Density-matrix bounds for metaboric acid (HOBO) as the B–O1 bond stretches, (8e, 8o)

The model geometry is planar Cs, with these bond lengths in Å: B–O1 1.32; B–O2 1.21; O1–H 0.96. Angles: O1–B–O2 180°, H–O1–B 117°. From there B–O1 is set to r = 1.32, 1.6, 1.9, 2.2, 2.6 and 3.3 Å, the pieces moving rigidly. At each point H is the Coulomb Hamiltonian of 8 electrons in the 8 natural orbitals of a ¹A′ CASSCF/cc-pVDZ solution, with 7 inner orbitals (6 a′, 1 a″) kept full. This finite model is defined by its integrals in double precision, and its lower bounds say nothing about the continuum.

Orbitals at 1.32 Å (Cs labels; main atomic weights):
1 (a′): σ(B–O1); O1 2p 66%, B 2s 14%
2 (a′): σ(B–O2); O2 2p 70%, B 2p 14%
3 (a″): π(B–O2); O2 2p 79%, B 2p 19%
4 (a′): in-plane π(B–O2); O2 2p 77%, B 2p 21%
5 (a′): in-plane π*(B–O2); B 2p 60%, O2 2p 19%, non-valence 17%
6 (a″): π*(B–O); B 2p 57%, O2 2p 17%, non-valence 21%
7 (a′): σ*(B–O); B 2s 55%, O2 2p 12%, non-valence 16%
8 (a′): σ*(B–O1); B 2p 37%, O1 2p 10%, O1 2s 10%, non-valence 31%

E(r) is H's lowest singlet eigenvalue, in millihartree (mEh) from −175.091 hartree. The correlation energy will mean its depth below the restricted Hartree–Fock solution of H that is reached from Φ, the closed-shell determinant of these orbitals with most weight in that state. How do the lower bounds hold up along this path, and do MP2 or coupled cluster fall below them?

Energy bounds are rounded outwards (lower ones down, upper ones up), and MP2, CCSD and CCSD(T) energies towards E. The bounds' gaps, and the percentages that follow, come from the printed numbers.

⟨H⟩ is linear in the one- and two-electron density matrices (the moments), so its minimum under conditions that every state obeys is a lower bound, here certified in interval arithmetic. The minimizing moments are called the optimum. With annihilators a, occupations n = a†a and their total N, ⟨B†B⟩ ≥ 0 for any linear combination B of monomials aa (D), a†a† (Q) or a†a (G). For aaa (T1) or a†aa (T2), the three-electron terms cancel in ⟨B†B + BB†⟩ ≥ 0. The moments are spin-invariant, and obey the sum rules ⟨X(N − 8)⟩ = ⟨XS_z⟩ = 0 for X = 1 or a†a.

Full CI gives the trial state Ψ (¹A′), which is numerically exact, so the gaps below are the lower bounds' own slack.
r | natural occupations | weight of Φ | correlation energy | E ≤
1.32 Å | 1.99 1.98 1.96 1.96 0.04 0.04 0.02 0.01 | 0.95 | 129 | −128.749
1.6 Å | 1.98 1.97 1.96 1.96 0.04 0.04 0.04 0.02 | 0.93 | 143 | −93.969
1.9 Å | 1.98 1.96 1.96 1.90 0.10 0.04 0.04 0.02 | 0.90 | 164 | −31.910
2.2 Å | 1.98 1.96 1.95 1.76 0.24 0.05 0.04 0.02 | 0.83 | 194 | 13.065
2.6 Å | 1.98 1.95 1.95 1.49 0.51 0.05 0.05 0.02 | 0.70 | 247 | 41.948
3.3 Å | 1.98 1.95 1.95 1.17 0.83 0.05 0.05 0.02 | 0.55 | 325 | 54.808

Lower bounds, with each gap as a share of the correlation energy:
r | DQ | DQG | DQG+T1 | DQG+T1+T2
1.32 Å | −721 (459%) | −134.19 (4.2%) | −131.73 (2.3%) | −129.219 (0.36%)
1.6 Å | −739 (451%) | −100.84 (4.8%) | −97.50 (2.5%) | −94.532 (0.39%)
1.9 Å | −790 (462%) | −40.80 (5.4%) | −36.20 (2.6%) | −32.582 (0.41%)
2.2 Å | −838 (439%) | 1.82 (5.8%) | 8.06 (2.6%) | 12.291 (0.40%)
2.6 Å | −851 (362%) | 28.71 (5.4%) | 36.45 (2.2%) | 41.076 (0.35%)
3.3 Å | −843 (276%) | 40.86 (4.3%) | 49.30 (1.7%) | 53.826 (0.30%)
mean seconds | 0.2 | 0.4 | 1.0 | 7.8

Next is the DQG optimum, uncertified. An eigenvalue is the least value of a condition's mean square over B with coefficients of norm 1 (– if above −10⁻⁵).
r | DQG gap | largest difference from Ψ's occupations | T1 eigenvalue | T2 eigenvalue | gap closed by T1
1.32 Å | 5.441 | 0.0036 | −0.0035 | −0.0048 | 45%
1.6 Å | 6.871 | 0.0048 | −0.0046 | −0.0060 | 49%
1.9 Å | 8.89 | 0.0091 | −0.0067 | −0.0086 | 52%
2.2 Å | 11.245 | 0.016 | −0.0096 | −0.013 | 55%
2.6 Å | 13.238 | 0.017 | −0.012 | −0.017 | 58%
3.3 Å | 13.948 | 0.015 | −0.012 | −0.019 | 61%

At 1.32 Å, Ψ has the leading weights |22220000⟩ 0.948, |22111100⟩ 0.011, |22202000⟩ 0.0080 (digits are occupations of that point's natural orbitals, in order). The DQG optimum violates T1, for example on orbitals 1 [σ(B–O1)], 2 [σ(B–O2)], 7 [σ*(B–O)] and 8 [σ*(B–O1)]. Take B₁ = a₈↑a₇↑a₂↑ and B₂ = a₈↑a₇↑a₁↑ (braces are anticommutators).
rounded mean of | Ψ | DQG
{B₁†, B₁} = n₂↑n₇↑n₈↑ + (1−n₂↑)(1−n₇↑)(1−n₈↑) = 1 − n₂↑ − n₇↑ − n₈↑ + n₂↑n₇↑ + n₂↑n₈↑ + n₇↑n₈↑ | 0.0010 | 0.0000
{B₂†, B₂} = n₁↑n₇↑n₈↑ + (1−n₁↑)(1−n₇↑)(1−n₈↑) | 0.0003 | −0.0003
{B₁†, B₂} = [n₇↑n₈↑ − (1−n₇↑)(1−n₈↑)]a†₂↑a₁↑ = −(1 − n₇↑ − n₈↑)a†₂↑a₁↑ | 0.0003 | 0.0010
The last column's −0.0003 for B₂ is already impossible, and the cross term makes it worse. For B = B₁ − B₂, ⟨B†B + BB†⟩ = 0.0000 − 0.0003 − 2×0.0010 = −0.0023, against 0.0007 in Ψ. Alone, this 2×2 block gives E ≥ −133.99, closing 3.7% of the gap.

That optimum also violates T2, for example on orbitals 1 [σ(B–O1)], 4 [in-plane π(B–O2)], 7 [σ*(B–O)] and 8 [σ*(B–O1)]. Take B₁ = a†₄↓a₇↑a₁↑ and B₂ = a†₄↓a₈↑a₁↑.
rounded mean of | Ψ | DQG
{B₁†, B₁} = n₁↑(1−n₄↓)n₇↑ + (1−n₁↑)n₄↓(1−n₇↑) = n₄↓ − n₁↑n₄↓ + n₁↑n₇↑ − n₄↓n₇↑ | 0.0071 | 0.0057
{B₂†, B₂} = n₁↑(1−n₄↓)n₈↑ + (1−n₁↑)n₄↓(1−n₈↑) | 0.0021 | 0.0000
{B₁†, B₂} = [n₁↑(1−n₄↓) − (1−n₁↑)n₄↓]a†₇↑a₈↑ = (n₁↑ − n₄↓)a†₇↑a₈↑ | −0.0032 | −0.0025
In the last column B₂ has a mean square of about zero, which by Cauchy–Schwarz leaves no room for such a cross term. For B = B₁ + 2B₂, ⟨B†B + BB†⟩ = 0.0057 + 4×0.0000 − 4×0.0025 = −0.0043, against 0.0027 in Ψ. Alone, this 2×2 block gives E ≥ −134.14, closing 0.9% of the gap.

At 3.3 Å, where the DQG gap is largest in mEh, Ψ has the leading weights |22220000⟩ 0.552, |22202000⟩ 0.389, |21120110⟩ 0.0082. The DQG optimum violates T2, for example on orbitals 3 [in-plane π(B–O2)], 4 [σ(B–O1)] and 5 [σ*(B–O1)]. For B = a†₃↓a₅↑a₄↑, {B†, B} = (1−n₃↓)n₄↑n₅↑ + n₃↓(1−n₄↑)(1−n₅↑) = n₃↓ − n₃↓n₄↑ − n₃↓n₅↑ + n₄↑n₅↑ has the mean 0.002 in Ψ, but −0.005 in that optimum. Alone, this inequality gives E ≥ 41.12, closing 1.9% of the gap.

That optimum also violates T1, for example on orbitals 3 [in-plane π(B–O2)] and 6 [in-plane π*(B–O2)]. For B = a₆↑a₃↓a₃↑, {B†, B} = n₃↑n₃↓n₆↑ + (1−n₃↑)(1−n₃↓)(1−n₆↑) = 1 − n₃↑ − n₃↓ − n₆↑ + n₃↑n₃↓ + n₃↑n₆↑ + n₃↓n₆↑ has the mean 0.001 in Ψ, but −0.004 in that optimum. Alone, this inequality gives E ≥ 41.00, closing 1.0% of the gap.

MP2, CCSD (iterated from the CISD amplitudes) and CCSD(T) are floating-point values for the same H, on the restricted Hartree–Fock solution that Φ relaxes to. A value below a lower bound is marked with the first rung that shows it. Unmarked values lie above E.
r | HOMO–LUMO gap (hartree) | MP2 | CCSD | CCSD(T)
1.32 Å | 1.06 | −122.6 | −127.50 | −127.95
1.6 Å | 0.94 | −83.7 | −92.40 | −93.06
1.9 Å | 0.72 | −12.4 | −30.00 | −30.95
2.2 Å | 0.52 | 49.3 | 15.7 | 13.95
2.6 Å | 0.37 | 104.4 | 45.7 | 42.18
3.3 Å | 0.23 | 131.1 | 59.8 | 52.8 < DQG+T1+T2
CCSD(T) is below this H's exact energy at 3.3 Å, by at least 53.826 − 52.8 = 1.026 mEh (0.32% of the correlation energy).

One point's lower bound and another's upper bound enclose E(3.3 Å) − E(1.32 Å), which the trial energies put at 183.557.
conditions | at least | at most | width over that
DQG | 40.86 − (−128.749) = 169.609 | 54.808 − (−134.19) = 188.998 | 11%
DQG+T1 | 49.30 − (−128.749) = 178.049 | 54.808 − (−131.73) = 186.538 | 4.6%
DQG+T1+T2 | 53.826 − (−128.749) = 182.575 | 54.808 − (−129.219) = 184.027 | 0.79%
DQG proves that 1.32 Å is the lowest of these points in this orbital space, whereas DQ cannot rule out 1.6 Å, 1.9 Å, 2.2 Å, 2.6 Å or 3.3 Å.